Two-electron density-matrix bounds for phosphaethyne (HCP), (10e, 9o)

The model geometry is linear, with these bond lengths in Å: C–P 1.54; C–H 1.08. H is the Coulomb Hamiltonian of 10 electrons in the 9 natural orbitals of a ¹A₁ CASSCF/cc-pVDZ solution, with 6 inner orbitals (4 a₁, 1 b₁, 1 b₂) kept full. This finite model is defined by its integrals in double precision, and its lower bounds say nothing about the continuum.

Orbitals (C2v labels; main atomic weights):
1 (a₁): mainly s (σ); P 3s 79%, C 2s 8%
2 (a₁): σ(C–H); H 1s 41%, C 2p 32%
3 (a₁): σ(C–P); P 3p 51%, C 2s 23%
4 (b₁), 5 (b₂): π(C–P); C 2p 49%, P 3p 50%
6 (b₁), 7 (b₂): π*(C–P); C 2p 49%, P 3p 50%
8 (a₁): σ*(C–P, C–H); C 2s 41%, P 3p 34%
9 (a₁): σ*(C–P, C–H); H 1s 44%, C 2p 37%

The determinant Φ with occupations |222220000⟩ lies at −379.1234 hartree. E is H's lowest singlet eigenvalue, in millihartree (mEh) from there, and −E will be called the correlation energy. How closely does each positivity condition bound E, and what does it forbid?

Energy bounds are rounded outwards (lower ones down, upper ones up). The gaps and percentages that follow come from the printed numbers, and are rounded down where marked ≥.

⟨H⟩ is linear in the one- and two-electron density matrices (the moments), so its minimum under conditions that every state obeys is a lower bound, here certified in interval arithmetic. The minimizing moments are called the optimum. With annihilators a, occupations n = a†a and their total N, ⟨B†B⟩ ≥ 0 for any linear combination B of monomials aa (D), a†a† (Q) or a†a (G). For aaa (T1) or a†aa (T2), the three-electron terms cancel in ⟨B†B + BB†⟩ ≥ 0. The moments are spin-invariant, and obey the sum rules ⟨X(N − 10)⟩ = ⟨XS_z⟩ = 0 for X = 1 or a†a. So the 10 electrons form 15 singlet and 30 triplet pairs, and the 8 holes 10 and 18. The 570 distinct moments fill blocks of these sizes.
operators | A₁ | A₂ | B₁ | B₂
D, Q, spin 0 | 21 | 4 | 10 | 10
D, Q, spin 1 | 12 | 4 | 10 | 10
G, spin 0 | 33 | 8 | 20 | 20
G, spin 1 | 33 | 8 | 20 | 20
T1, spin 1/2 | 80 | 40 | 60 | 60
T1, spin 3/2 | 20 | 20 | 22 | 22
T2, spin 1/2 | 245 | 120 | 182 | 182
T2, spin 3/2 | 100 | 60 | 82 | 82

H couples Φ by V = 186 mEh to a function with occupations |222111100⟩ that lies Δ = 809 above it, so those two alone reach about Δ/2 − √(V² + Δ²/4) = −41. Full CI (1,436 ¹A₁ functions) gives a state Ψ with the leading weights |222220000⟩ 0.899, |222111100⟩ 0.022, |222022000⟩ 0.019, |222200200⟩ 0.019, |221121010⟩ 0.0059, |221210110⟩ 0.0059 and occupations 1.993, 1.978, 1.973, 1.922, 1.922, 0.083, 0.083, 0.029, 0.019. Ψ proves E ≤ −133.053 and is numerically exact, so a lower bound's gap to that is its own slack. Among cheaper upper bounds, CISD (78 functions) gives −120.7, CISDT (298 functions) gives −121.8 and CISDTQ (751 functions) gives −132.54.

In the ladder, Pauli caps each spin orbital at one electron. An eigenvalue is the least value of a condition's mean square over B with coefficients of norm 1, and the last column has those below −10⁻⁵ of the next two conditions, at each optimum.
conditions | E ≥ | gap | gap over −E | seconds | eigenvalues
D | −6835 | 6701.947 | 5037% | 0.1 | Q −3.9, G −19
D+Pauli | −4544 | 4410.947 | 3315% | 0.1 | Q −1.0, G −5.7
DQ | −938 | 804.947 | 605% | 0.2 | G −2.2, T1 −0.42
DG | −173.6 | 40.547 | 30% | 0.2 | Q −0.077, T1 −0.073
DQG | −154.2 | 21.147 | 16% | 0.3 | T1 −0.011, T2 −0.016
DQG+T1 | −141.95 | 8.897 | 6.7% | 0.5 | T2 −0.0039
DQG+T2 | −134.174 | 1.121 | 0.84% | 3.3 | –
DQG+T1+T2 | −134.174 | 1.121 | 0.84% | 3.9 | –

D alone lets orbital 1 [mainly s (σ)] hold 4.80 electrons, and Pauli closes 34% of the D gap.

The D+Pauli optimum violates Q, for example on orbital 2 [σ(C–H)]. For B = a†₂↑a†₂↓, B†B = (1−n₂↑)(1−n₂↓) = 1 − n₂↑ − n₂↓ + n₂↑n₂↓ has the mean 0.008 in Ψ, but −0.889 in that optimum. In all, Q closes 82% of the D+Pauli gap. Imposing this inequality alone gives E ≥ −4347, or 5.5% of the gain from Q.

The DQ optimum violates G, for example on orbitals 4 [π(C–P)] and 6 [π*(C–P)]. Take B₁ = a†₆↑a₄↓ and B₂ = a†₄↑a₆↓.
rounded mean of | Ψ | DQ
B₁†B₁ = n₄↓(1−n₆↑) = n₄↓ − n₄↓n₆↑ | 0.944 | 0.274
B₂†B₂ = (1−n₄↑)n₆↓ = n₆↓ − n₄↑n₆↓ | 0.025 | −0.018
B₁†B₂ = a†₄↓a₆↑a†₄↑a₆↓ = −a†₄↑a†₄↓a₆↓a₆↑ | 0.141 | 0.591
The last column's −0.018 for B₂ is already impossible, and the cross term makes it worse. For B = B₁ − B₂, ⟨B†B⟩ = 0.274 − 0.018 − 2×0.591 = −0.926, against 0.687 in Ψ. In all, G closes 97% of the DQ gap. Imposing this 2×2 block alone gives E ≥ −930, or 1.0% of the gain from G. All of G on these 2 orbitals gives E ≥ −926, or 1.5% of that gain.

The DG optimum violates Q, for example on orbitals 4, 5 [π(C–P)] and 6 [π*(C–P)]. Take B₁ = a†₆↑a†₆↓, B₂ = a†₅↑a†₅↓ and B₃ = a†₄↑a†₄↓.
rounded mean of | Ψ | DG
B₁†B₁ = (1−n₆↑)(1−n₆↓) = 1 − n₆↑ − n₆↓ + n₆↑n₆↓ | 0.942 | 0.936
B₂†B₂ = (1−n₅↑)(1−n₅↓) = 1 − n₅↑ − n₅↓ + n₅↑n₅↓ | 0.023 | 0.021
B₃†B₃ = (1−n₄↑)(1−n₄↓) = 1 − n₄↑ − n₄↓ + n₄↑n₄↓ | 0.023 | 0.021
B₁†B₂ = a₆↓a₆↑a†₅↑a†₅↓ = a†₅↑a†₅↓a₆↓a₆↑ | −0.013 | −0.018
B₁†B₃ = a₆↓a₆↑a†₄↑a†₄↓ = a†₄↑a†₄↓a₆↓a₆↑ | −0.141 | −0.163
B₂†B₃ = a₅↓a₅↑a†₄↑a†₄↓ = a†₄↑a†₄↓a₅↓a₅↑ | 0.004 | −0.024
For B = B₁ + 2B₂ + 4B₃, the last column gives ⟨B†B⟩ = 0.936 + 4×0.021 + 16×0.021 − 4×0.018 − 8×0.163 − 16×0.024 = −0.404, against 0.286 in Ψ. In all, Q closes 48% of the DG gap. Imposing this 3×3 block alone gives E ≥ −173.1, or 2.6% of the gain from Q. All of Q on these 3 orbitals gives E ≥ −173.0, or 3.1% of that gain.

The DQG optimum violates T1, for example on orbitals 2 [σ(C–H)], 6 [π*(C–P)] and 8, 9 [σ*(C–P, C–H)]. Take B₁ = a₈↑a₆↑a₂↑ and B₂ = a₉↑a₆↑a₂↑ (braces are anticommutators).
rounded mean of | Ψ | DQG
{B₁†, B₁} = n₂↑n₆↑n₈↑ + (1−n₂↑)(1−n₆↑)(1−n₈↑) = 1 − n₂↑ − n₆↑ − n₈↑ + n₂↑n₆↑ + n₂↑n₈↑ + n₆↑n₈↑ | 0.0084 | 0.0061
{B₂†, B₂} = n₂↑n₆↑n₉↑ + (1−n₂↑)(1−n₆↑)(1−n₉↑) | 0.0038 | 0.0006
{B₁†, B₂} = [n₂↑n₆↑ − (1−n₂↑)(1−n₆↑)]a†₈↑a₉↑ = −(1 − n₂↑ − n₆↑)a†₈↑a₉↑ | 0.0044 | 0.0044
In the last column the cross term's size exceeds the Cauchy–Schwarz limit √(0.0061×0.0006) = 0.0019. For B = B₁ − 2B₂, ⟨B†B + BB†⟩ = 0.0061 + 4×0.0006 − 4×0.0044 = −0.0091, against 0.0060 in Ψ. In all, T1 closes 58% of the DQG gap. Imposing this 2×2 block alone gains next to nothing. All of T1 on these 4 orbitals gives E ≥ −154.0, or 1.6% of the gain from T1.

The DQG optimum violates T2, for example on orbitals 5 [π(C–P)] and 6, 7 [π*(C–P)]. Take B₁ = a†₆↑a₇↑a₅↑ and B₂ = a†₆↓a₇↑a₅↓.
rounded mean of | Ψ | DQG
{B₁†, B₁} = n₅↑(1−n₆↑)n₇↑ + (1−n₅↑)n₆↑(1−n₇↑) = n₆↑ − n₅↑n₆↑ + n₅↑n₇↑ − n₆↑n₇↑ | 0.0072 | 0.0052
{B₂†, B₂} = n₅↓(1−n₆↓)n₇↑ + (1−n₅↓)n₆↓(1−n₇↑) | 0.0114 | 0.0049
{B₁†, B₂} = −[n₇↑ + (1−n₇↑)]a†₅↑a†₆↓a₆↑a₅↓ = −a†₅↑a†₆↓a₆↑a₅↓ | −0.0036 | −0.0073
In the last column the cross term's size exceeds the Cauchy–Schwarz limit √(0.0052×0.0049) = 0.0050. For B = B₁ + B₂, ⟨B†B + BB†⟩ = 0.0052 + 0.0049 − 2×0.0073 = −0.0045, against 0.0114 in Ψ. In all, T2 closes 95% of the DQG gap. Imposing this 2×2 block alone gains next to nothing. All of T2 on these 3 orbitals gains next to nothing.

The DQG+T1 optimum violates T2, for example on orbitals 1 [mainly s (σ)], 4, 5 [π(C–P)] and 6, 7 [π*(C–P)]. Take B₁ = a†₁↓a₇↑a₆↑, B₂ = a†₅↓a₄↑a₁↑, B₃ = a†₄↓a₅↑a₁↑ and B₄ = a†₁↓a₅↑a₄↑, with {B₁†, B₂} = {B₁†, B₃} = 0.
rounded mean of | Ψ | DQG+T1
{B₁†, B₁} = (1−n₁↓)n₆↑n₇↑ + n₁↓(1−n₆↑)(1−n₇↑) = n₁↓ − n₁↓n₆↑ − n₁↓n₇↑ + n₆↑n₇↑ | 0.9210 | 0.9134
{B₂†, B₂} = n₁↑n₄↑(1−n₅↓) + (1−n₁↑)(1−n₄↑)n₅↓ | 0.0272 | 0.0302
{B₃†, B₃} = n₁↑(1−n₄↓)n₅↑ + (1−n₁↑)n₄↓(1−n₅↑) | 0.0272 | 0.0302
{B₄†, B₄} = (1−n₁↓)n₄↑n₅↑ + n₁↓(1−n₄↑)(1−n₅↑) | 0.0070 | 0.0047
{B₁†, B₄} = [(1−n₁↓) + n₁↓]a†₆↑a†₇↑a₅↑a₄↑ = a†₆↑a†₇↑a₅↑a₄↑ | −0.0470 | −0.0550
{B₂†, B₃} = −[n₁↑ + (1−n₁↑)]a†₄↑a†₄↓a₅↓a₅↑ = −a†₄↑a†₄↓a₅↓a₅↑ | −0.0041 | −0.0028
{B₂†, B₄} = [n₄↑ + (1−n₄↑)]a†₁↑a†₁↓a₅↓a₅↑ = a†₁↑a†₁↓a₅↓a₅↑ | 0.0044 | 0.0066
{B₃†, B₄} = −[n₅↑ + (1−n₅↑)]a†₁↑a†₁↓a₄↓a₄↑ = −a†₁↑a†₁↓a₄↓a₄↑ | −0.0044 | −0.0066
For B = B₁ − 3B₂ + 3B₃ + 13B₄, the last column gives ⟨B†B + BB†⟩ = 0.9134 + 9×0.0302 + 9×0.0302 + 169×0.0047 − 26×0.0550 + 18×0.0028 − 78×0.0066 − 78×0.0066 = −0.1579, against 0.7590 in Ψ. In all, T2 closes 87% of the DQG+T1 gap. Imposing this 4×4 block alone gives E ≥ −141.90, or 0.6% of the gain from T2. All of T2 on these 5 orbitals gives E ≥ −141.87, or 1.0% of that gain.

The optima's moments, here and above, are uncertified. In this selection, n with no arrow counts both spins, and S is an orbital's spin.
rounded mean of | Ψ | DQG+T1+T2 | DQG+T1 | DQG | DQ
n₁ | 1.993 | 1.993 | 1.990 | 1.987 | 1.587
n₂ | 1.978 | 1.977 | 1.975 | 1.970 | 1.487
n₃ | 1.973 | 1.972 | 1.969 | 1.965 | 1.457
n₄, n₅ | 1.922 | 1.919 | 1.913 | 1.908 | 1.330
n₆, n₇ | 0.083 | 0.085 | 0.093 | 0.100 | 0.748
n₈ | 0.029 | 0.029 | 0.033 | 0.035 | 0.675
n₉ | 0.019 | 0.020 | 0.021 | 0.026 | 0.639
a†₆↑a†₆↓a₄↓a₄↑ | −0.141 | −0.143 | −0.145 | −0.146 | −0.591
a†₉↑a†₉↓a₂↓a₂↑ | −0.058 | −0.058 | −0.058 | −0.065 | −0.025
a†₈↑a†₈↓a₃↓a₃↑ | −0.039 | −0.039 | −0.043 | −0.034 | −0.057
S₄·S₆ | −0.017 | −0.016 | −0.018 | −0.016 | 0.520
S₄·S₅ | −0.010 | −0.012 | −0.014 | −0.020 | −0.015

So −134.174 ≤ E ≤ −133.053. CISD provably holds at least 120.7/154.2 ≥ 78.2% of the correlation energy by DQG, and 120.7/134.174 ≥ 89.9% by DQG+T1+T2.